Ground-state bootstrap of two planar rotors with cosine coupling

The angles φⱼ have period 2π, and nⱼ = −i ∂/∂φⱼ has no cut-off. H = n₁² + n₂² + V, with
  V = cos(φ₁ − φ₂) − 6 cos 2φ₂.
Bound the ground energy E₀ on both sides.

Bounds are rounded outwards (lower ones down, upper ones up). Gaps and growth factors come from the printed numbers.

The ground state is invariant under (φ₁, φ₂) → (−φ₁, −φ₂) and (φ₁, φ₂) → (φ₁ + π, φ₂ + π). For an angle θ, write i[H, θ] = 2κm with [θ, m] = i, and V′ = i[m, V]. The stationarity of m sin tθ is the recursion 2κt⟨m cos tθ m⟩ = ⟨V′ sin tθ⟩ − ½κt³⟨cos tθ⟩. For instance, at t = 1:
  θ = φ₁ − φ₂: κ = 2, m = 0.5n₁ − 0.5n₂, V′ = −sin(φ₁ − φ₂) − 6 sin 2φ₂
    ⟨m cos θ m⟩ = −0.125 + 0.75⟨cos(φ₁ + φ₂)⟩ − 0.25⟨cos(φ₁ − φ₂)⟩ + 0.125⟨cos(2φ₁ − 2φ₂)⟩ − 0.75⟨cos(φ₁ − 3φ₂)⟩
  θ = 2φ₂: κ = 4, m = 0.5n₂, V′ = 0.5 sin(φ₁ − φ₂) + 6 sin 2φ₂
    ⟨m cos θ m⟩ = (12 − ⟨cos(φ₁ + φ₂)⟩ − 8⟨cos 2φ₂⟩ + ⟨cos(φ₁ − 3φ₂)⟩ − 12⟨cos 4φ₂⟩)/32

For a real periodic F, H is the local energy ε = (H exp F)/exp F plus a positive form in the operators ∂ⱼ − ∂ⱼF. Take
  F = −0.2 cos(φ₁ − φ₂) + 0.7 cos 2φ₂
  ∂₁F = 0.2 sin(φ₁ − φ₂)
  ∂₂F = −0.2 sin(φ₁ − φ₂) − 1.4 sin 2φ₂
  ε = −1.02 + 0.28 cos(φ₁ + φ₂) + 0.6 cos(φ₁ − φ₂) − 3.2 cos 2φ₂ + 0.04 cos(2φ₁ − 2φ₂) − 0.28 cos(φ₁ − 3φ₂) + 0.98 cos 4φ₂
A sum of squares proves ε ≥ −4, so E₀ ≥ −4. With more harmonics,
  F = −0.17 cos(φ₁ + φ₂) − 0.4 cos(φ₁ − φ₂) + 0.86 cos 2φ₂ − 0.02 cos(2φ₁ − 2φ₂) + 0.02 cos(φ₁ − 3φ₂) − 0.04 cos 4φ₂
  ε = −1.6845 + 0.0688 cos 2φ₁ + 0.3608 cos(φ₁ + φ₂) + 0.3572 cos(φ₁ − φ₂) − 2.2528 cos 2φ₂ + 0.0225 cos(2φ₁ + 2φ₂) + 0.0068 cos(2φ₁ − 2φ₂) − 0.3564 cos(φ₁ + 3φ₂) − 0.5152 cos(φ₁ − 3φ₂) + 0.8324 cos 4φ₂ + 0.032 cos(3φ₁ − 3φ₂) − 0.1008 cos(2φ₁ − 4φ₂) + 0.0272 cos(φ₁ + 5φ₂) + 0.1672 cos(φ₁ − 5φ₂) − 0.2752 cos 6φ₂ + 0.0016 cos(4φ₁ − 4φ₂) − 0.0032 cos(3φ₁ − 5φ₂) + 0.0084 cos(2φ₁ − 6φ₂) − 0.0096 cos(φ₁ − 7φ₂) + 0.0128 cos 8φ₂
Now ε ≥ −3.43, so E₀ ≥ −3.43.

At level L, an operator O combines products of up to L of V's exponentials, and of up to L − 1 with one nⱼ. Every state has ⟨O†O⟩ ≥ 0, and the ground state is stationary and has ⟨O†[H, O]⟩ ≥ 0 too. The least and greatest ⟨H⟩ that they allow bound E₀, by exactly checked semidefinite duals. The gap is from the lower bound to the best trial energy, relative to the energy gained from V, −E₀ ≈ 3.16.

L | operators | lower, from ⟨O†O⟩ alone | lower | upper | gap | seconds
1 | 7 | −3.69 | −3.54 | none | 0.12 | 0.06
2 | 23 | −3.223 | −3.180 | −1.89 | 0.0055 | 0.2
3 | 51 | −3.176 | −3.16269 | −2.85 | 4.5×10⁻⁵ | 1
4 | 91 | −3.1660 | −3.1625501 | −2.98 | 3.8×10⁻⁷ | 8

Trial states give E₀ ≤ −3.139 (a product state) and E₀ ≤ −3.1625489 (all |nⱼ| ≤ 15). The bootstrap's upper bound can't pass about −3.111, the ground energy with n shifted by (0.5, 0), whose commutators are the same. With constraints left out at level 3:

restriction | lower | distance from the best trial energy grows by
only multiples of one term's angle | −3.1695 | ×49
⟨O†[H, O]⟩ ≥ 0 only at level 2, stationarity kept | −3.1655 | ×21
no product of three exponentials | −3.16349 | ×6.7
no new operator uses φ₁ − φ₂ | −3.1709 | ×59
no new operator uses 2φ₂ | −3.175 | ×88

The constraints bound other means too. The last two columns are uncertified.

mean of | certified at level 3, with ⟨H⟩ ≤ the trial energy | an optimum of ⟨O†O⟩ ≥ 0 at level 1 | product state
cos(φ₁ − φ₂) | [−0.5525, −0.5449] | −0.61 | −0.54
cos 2φ₂ | [0.7045, 0.7066] | 0.72 | 0.71
n₁² | [0.1998, 0.2070] | 0.17 | 0.21
n₁n₂ | [−0.0417, −0.0398] | −0.023 | 0 within 10⁻⁴
n₂² | [1.410, 1.423] | 1.07 | 1.47

Second-order perturbation theory gives −4.75, which is provably too low. The harmonic approximation min V + ½Σω, with min V ≈ −7 and ω ≈ 1.38, 7.08, gives −2.77, which is provably too high.